Frustrating spins 5/2 on a butterfly

All 4 sites have spin s = 5/2. H = Σ J Sᵢ·Sⱼ over 5 bonds:
J = 2 on 1–4, 2–3
J = 1 on 1–2
J = x on 1–3, 2–4
As x rises from 0, bound the first point x* at which the ground state's total spin changes.

Bounds are rounded outwards (lower ones down, upper ones up), and the intercepts and slopes of the states' lines are rounded up.

Write H = A + xB. For x ≤ 0, Lieb–Mattis applies to the sublattices {1,3} and {2,4}, of spins 2×5/2 = 5 and 2×5/2 = 5, so S = 0. Let E be the lowest energy with S = 0, and F that of the other 10 sectors. Certified diagonalization (<0.1 s) gives, at x = 0:
S | multiplets | energy ≥ | slope ⟨B⟩ ≤
0 | 6 | −39.037 | 10.941
1 | 15 | −37.994 | 10.547
2 | 21 | −35.757 | 10.259
3 | 24 | −32.195 | 10.254
The 7 sectors left out have energy ≥ −27.253.

Split B into solvable pieces:
  S₁·S₃ ≥ −(5/2)×(5/2 + 1) = −8.75; likewise S₂·S₄
So B ≥ −2×8.75 = −17.5. By Weyl, F ≥ −37.994 − 17.5x while E's state at x = 0 gives E ≤ −39.036 + 10.941x, so x* ≥ 1.042/28.441 ≥ 0.0366.

E and F are concave, so they lie above their chords and below their states' lines ⟨A⟩ + x⟨B⟩. The spin holds while one of E's lines is under F's chords, and has changed once one of F's lines is under E's chords.
x = 2: E ≥ −53.751 with line −23.749 − 14.999x, and F ≥ −51.751 (S = 1) with line −22.749 − 14.499x.
  −39.036 + 10.941x minus F's chord is −1.042 at 0 and 34.597 at 2, so x* ≥ 2×1.042/35.639 ≥ 0.058.
x = 1: E ≥ −39.572 with line −26.826 − 12.745x, and F ≥ −38.032 (S = 1) with line −25.649 − 12.381x.
  −39.036 + 10.941x minus F's chord is −1.042 at 0 and 9.937 at 1, so x* ≥ 1×1.042/10.979 ≥ 0.094.
x = 0.5: E ≥ −35.001 with line −34.999 + 0.001x, and F ≥ −34.193 (S = 1) with line −35.17 + 1.957x.
  −39.036 + 10.941x minus F's chord is −1.042 at 0 and 0.6275 at 0.5, so x* ≥ 0.5×1.042/1.6695 ≥ 0.31.
x = 0.2: E ≥ −36.947 with line −38.9 + 9.77x, and F ≥ −36.016 (S = 1) with line −37.815 + 8.999x.
  [0.2, 0.5] is safe: at worst, where two of E's lines meet at 3.901/9.769, −34.998 < −34.805.
  −34.999 + 0.001x minus F's chord is −0.8055 at 0.5 and 3.034 at 1, so x* ≥ 0.5 + 0.5×0.8055/3.8395 ≥ 0.60.
x = 0.8: E ≥ −37.1621 with line −28.2577 − 11.1302x, and F ≥ −35.6753 (S = 1) with line −26.8418 − 11.0417x.
  [0.5, 0.8] is safe: at worst, where two of E's lines meet at 6.7413/11.1312, −34.998 < −34.715.
  [0.8, 1] is safe: at worst, where two of E's lines meet at 1.4317/1.6148, −38.125 < −36.696.
  [1, 2] is safe: at worst, where two of E's lines meet at 3.077/2.254, −44.224 < −43.042.

So S = 0 for every x up to 2, and x* is larger, if it exists. Classical spins start to cant near 0.400. Further diagonalization finds a ground state with S = 0 at x = 3, 5 and 10.